TM gap above band 4 of a rectangular photonic crystal of square rods, with plane group pg

Light in the plane of an infinite crystal obeys −∇²E = (2πν)² εE, for the field perpendicular to the plane, where ν is 1 over the vacuum wavelength. The cell is spanned by perpendicular vectors of lengths 1 and 0.8. With centres in fractional coordinates, ε = 12 in squares of side 0.1 (parallel to the axes) centred at (0.35, 0.15) and (0.65, 0.65); ε = 12 in squares of side 0.08 (parallel to the axes) centred at (0, 0) and (0, 1/2); and ε = 1 elsewhere. Bound max ν₄(k) and min ν₅(k) over the Brillouin zone.

Bounds, including that on |k|, are rounded outwards (lower ones down, upper ones up). So are the percentages that bound gap/midgap, which come from the printed bounds on ν.

Wave vectors are listed in the reciprocal basis, so exp(2πi G·r) is periodic for integers G = (h, j), and |G|² = h² + 1.5625j². The squares fill f = 2×0.1²/0.8 ≈ 0.02500 and 2×0.08²/0.8 ≈ 0.01600 of the cell. So ε has mean 1.451 and Fourier coefficients 11 × Σ f F S, where F is the product of sin x/x at x = π × side × each Cartesian component of G, and S is the mean of exp(−2πi G·r) over the centres. These are the first few, with each entry calculated from unrounded values:

G | G² | F | S | coefficient
(1, 0) | 1 | 0.984, 0.990 | −0.588, 1 | 0.015
(0, 1) | 1.5625 | 0.974, 0.984 | 0, 0 | 0
(1, 1) | 2.5625 | 0.959, 0.973 | −0.655 − 0.476i, 0 | −0.173 − 0.125i
(2, 0) | 4 | 0.935, 0.958 | −0.309, 1 | 0.089
(2, 1) | 5.5625 | 0.912, 0.943 | 0.769 + 0.559i, 0 | 0.193 + 0.140i
(0, 2) | 6.25 | 0.900, 0.935 | −0.309 − 0.951i, 1 | 0.088 − 0.235i
(1, 2) | 7.25 | 0.886, 0.926 | 0.182 + 0.559i, 1 | 0.207 + 0.136i

Write [g] for a function's matrix in the kept plane waves. Ritz's method, with [ε], gives upper bounds. By Cauchy–Schwarz, multiplication by a positive g is at least the operator that is [1/g]⁻¹ on those waves and 0 on the rest. Apply that to g = c − ε, with a constant c > 12. The omitted waves then decouple and see ε = c. So replacing [ε] by c − [1/g]⁻¹ gives lower bounds, so long as each omitted wave has |k + G|² ≥ cν².

Symmetry and time reversal leave 1/4 of the zone, a quadrilateral with corners Γ = (0, 0), X = (1/2, 0), Y = (0, 1/2) and S = (1/2, 1/2). There |k| ≤ 0.801, so c = (least omitted |G| − 0.801)²/1.19², rounded down, serves up to ν = 1.19. Where a coarse search puts the edges:

waves | next G² | c | ν₄ at (1/4, 0) | ν₅ at (0, 3/8) | time
15 | 6.25 | 2.03 | ≤ 0.969, no lower bound | ≤ 1.084, no lower bound | 3 ms
47 | 18.0625 | 8.4 | ≤ 0.934, no lower bound | ≤ 1.072, no lower bound | 7 ms
133 | 55.0625 | 30.9 | [0.863, 0.904] | [1.046, 1.061] | 65 ms
353 | 140.5625 | 86.3 | [0.8912, 0.8976] | [1.0553, 1.0575] | 0.8 s

With 353 waves, the symmetry points and corners have:

k | vacuum ν² | ν₄ | ν₅
Γ | 0, 1 (×2), 25/16 (×2) | [0.890, 0.897] | [1.100, 1.103]
X | 1/4 (×2), 29/16 (×4) | [0.889, 0.897] | [1.110, 1.114]
Y | 0.39 (×2), 1.39 (×4) | [0.795, 0.801] | [1.060, 1.063]
S | 0.64 (×4), 2.64 (×4) | [0.678, 0.682] | [1.105, 1.110]

The quadratic form is convex in k. So on a triangle, the top Ritz value in the centre's four lowest states is greatest at a corner, and bounds ν₄ from above. Five triangles give ν₄ ≤ 0.9686:

corners | its ν there
Γ, Y, (1/4, 1/4) | 0.9686, 0.8506, 0.8584
Γ, X, (1/4, 1/4) | 0.9242, 0.9225, 0.8683
(1/4, 1/4), Y, S | 0.8537, 0.8678, 0.7165
(1/4, 1/4), X, (1/2, 1/4) | 0.8469, 0.9391, 0.8232
(1/4, 1/4), (1/2, 1/4), S | 0.8629, 0.8193, 0.7021

For ν₅, take the lower-bound form, replace it by its tangent in k at the centre, and add a large penalty, of rank four, on its own four lowest states there. The least eigenvalue is then at most ν₅², and concave in k, so it's least at a corner. Five triangles give ν₅ ≥ 0.9934:

corners | its ν there
Γ, (0, 1/4), (1/4, 1/4) | 1.0644, 1.0545, 1.0672
Γ, X, (1/4, 1/4) | 1.0372, 1.0789, 1.0678
(0, 1/4), Y, (1/4, 1/4) | 1.0527, 1.0181, 1.0645
(1/4, 1/4), Y, S | 1.0730, 0.9934, 1.0614
(1/4, 1/4), X, S | 1.0821, 1.0578, 1.0355

Now bisect the worst cell repeatedly, each half keeping its parent's bound if that is better.

triangles | max ν₄ ≤ | min ν₅ ≥ | gap/midgap ≥ | time
2 + 2 | 1.0042 | 0.9514 | not proved | 0.6 s
5 + 5 | 0.9686 | 0.9934 | 2.5% | 1.9 s
20 + 20 | 0.9045 | 1.0527 | 15.1% | 8.9 s
80 + 80 | 0.8981 | 1.0546 | 16.0% | 35 s
240 + 80 | 0.8977 | 1.0546 | 16.0% | 49 s

So 0.8977 < ν < 1.0546 has no TM mode. Conversely ν₄ ≥ 0.8912 at (1/4, 0) and ν₅ ≤ 1.0569 at (0, 13/32), which encloses both edges and limits the ratio to 17.1%. Before rounding, the cutoff's uncertainty in those two levels makes up nearly all of the enclosures' combined width. The Ritz states of ν₄ at Γ and ν₅ at (0, 13/32) hold 70% and 18% of their electric energy where ε = 12.

TE modes fill this gap: band 3 runs from below 0.787 at S to above 1.189 at X.

With 147 waves and other sizes:

side | max ν₄ | min ν₅
0.07, 0.05 | [1.023, 1.119] | [1.097, 1.128]
0.09, 0.07 | [0.896, 0.970] | [1.055, 1.086]
0.11, 0.09 | [0.800, 0.847] | [1.020, 1.047]
0.13, 0.11 | [0.722, 0.755] | [0.982, 1.009]

Raising ε anywhere lowers every frequency, so 0.97 < ν < 1.02 stays free of TM modes even if each side errs independently by up to 0.01.